Cutting a 14-site piece of the square lattice into fragments: lower bounds in the Hubbard model

The sites, with one orbital each, lie on a square grid:

 1   2   3
     4   5   6   7   8
         9  10  11  12
            13  14

The 18 nearest-neighbour bonds are 1–2–3, 4–5–6–7–8, 9–10–11–12, 13–14, 2–4, 3–5, 5–9, 6–10, 7–11, 8–12, 10–13 and 11–14. The Hamiltonian is H = −t Σ hᵢⱼ + U Σ nᵢ↑nᵢ↓, where hᵢⱼ = Σσ (c†ᵢσ cⱼσ + h.c.) hops along a bond. Here t = 1 and U = 3, so energies are in units of t.

We bound E₀, the lowest energy of this finite lattice model with 14 electrons, using interacting pieces of at most six sites.

Bounds are rounded outwards (lower ones down, upper ones up), unless marked “about”. Gaps and percentages come from the printed numbers.

From above, the best determinant found, with Sᶻ = 1, gives −9.312 and a matrix-product state of bond dimension 200 gives E₀ ≤ −10.226, with a hopping energy of −15.5. For a lower bound, put xᵢ = nᵢ − 1 and qᵢ = xᵢ²/2. Since Σxᵢ = 0, the on-site terms equal 3Σqᵢ. If H is cut into pieces, E₀ is at least the sum of their lowest eigenvalues, each taken over all electron numbers N and spins S (Anderson's bound).

Start with the bonds. Each term is shared equally among those of the 18 pieces that contain it. Like pieces share a row.

piece | how many | N, S | energy ≥
−h₁₂ + 3q₁ + q₂ | 1 | 2, 0 | −1.2361
−h₂₃ + q₂ + (3/2)q₃ | 3 | 2, 0 | −1.4704
−h₃₅ + (3/2)q₃ + (3/4)q₅ | 7 | 2, 0 | −1.5151
−h₅₆ + (3/4)q₅ + q₆ | 3 | 2, 0 | −1.6098
−h₆₇ + q₆ + q₇ | 1 | 2, 0 | −1.5616
−h₈,₁₂ + (3/2)(q₈ + q₁₂) | 2 | 2, 0 | −1.3861
−h₁₀,₁₁ + (3/4)(q₁₀ + q₁₁) | 1 | 2, 0 | −1.6599

So E₀ ≥ −1.2361 − 3×1.4704 − 7×1.5151 − 3×1.6098 − 1.5616 − 2×1.3861 − 1.6599 = −27.0761. The pieces' ground states disagree: ⟨q₂⟩ is 0.138 in {1, 2} but 0.175 in {2, 4} (the symmetry-averaged trial state has 0.145). Moving a little of a term to the piece where it contributes the higher energy raises the sum.

The next table tunes the shares, then adds a free-electron piece that spans the whole graph (its minimum is −Σ|one-electron levels|), and then lets overlapping pieces trade terms Sᵢ·Sⱼ, xᵢxⱼ and longer hops that cancel in the sum. A piece that lies inside a larger one is dropped. A linking piece is a bond that those rings miss, with its neighbours if that makes at most six.

pieces | how many | sites in each | equal | tuned | free piece | trades | gap/hopping energy | seconds
bonds | 18 | 2 | −27.08 | −27.01 | −15.77 | −15.77 | 36% | 1.3
stars (a site and its neighbours) | 13 | 3–5 | −15.53 | −13.24 | −12.89 | −12.79 | 17% | 3.5
connected triples | 34 | 3 | −18.45 | −17.15 | −14.09 | −14.04 | 25% | 7.0
squares with linking pieces | 6 | 4 | −13.79 | −12.83 | −12.61 | −12.53 | 15% | 1.2
connected sets of four | 60 | 4 | −17.71 | −12.47 | −12.42 | −12.12 | 12% | 43
fused squares (joined in pairs where they share a bond) with linking pieces | 5 | 4–6 | −13.77 | −11.88 | −11.87 | −11.73 | 9.7% | 8.2

For the fused squares with linking pieces, the three steps remove 53%, 0.3% and 4% of the equal shares' gap. Without the free piece, the tuned bonds do worse than simply dropping U, which gives about −17.76.

Here is a whole certificate on the fused squares with linking pieces, with the shares from the column “tuned” rounded. A piece's slack is its mean in the trial state less its bound.

piece | copies | N, S | energy ≥ | slack
−h₁₂ − 0.4(h₂₃ + h₂₄) + 3q₁ + 3.3q₂ | 1 | tie, 3 to 5 electrons | −1.207 | 0.065
−0.6(h₂₃ + h₂₄) − (h₃₅ + h₄₅) − 0.3q₂ + 3(q₃ + q₄) + 1.4q₅ | 1 | 3, 1/2 or 5, 1/2 | −2.225 | 0.342
−(h₅₆ + h₅₉ + h₉,₁₀) − 0.5h₆₇ − 0.9h₆,₁₀ − 0.1h₁₀,₁₁ + 1.6q₅ + 3.3q₆ − 0.1(q₇ + q₁₁) + 3q₉ + 1.7q₁₀ | 1 | 5, 1/2 or 7, 1/2 | −2.999 | 0.572
−0.5h₆₇ − (h₇₈ + h₈,₁₂ + h₁₁,₁₂) − 0.9h₇,₁₁ − 0.1h₁₀,₁₁ − 0.3q₆ + 3.1q₇ + 3(q₈ + q₁₂) − 0.1q₁₀ + 1.7q₁₁ | 1 | 5, 1/2 or 7, 1/2 | −2.892 | 0.294
−0.1(h₆,₁₀ + h₇,₁₁) − 0.8h₁₀,₁₁ − (h₁₀,₁₃ + h₁₁,₁₄ + h₁₃,₁₄) + 1.4(q₁₀ + q₁₁) + 3(q₁₃ + q₁₄) | 1 | 6, 0 | −2.624 | 0.447

So E₀ ≥ −1.207 − 2.225 − 2.999 − 2.892 − 2.624 = −11.947. The slacks add up to 1.720, which is this certificate's gap up to rounding, and 33% of that lies in the piece on {5, 6, 7, 9, 10, 11}. The best entry in the table of all the cuts gives −11.73 ≤ E₀ ≤ −10.226.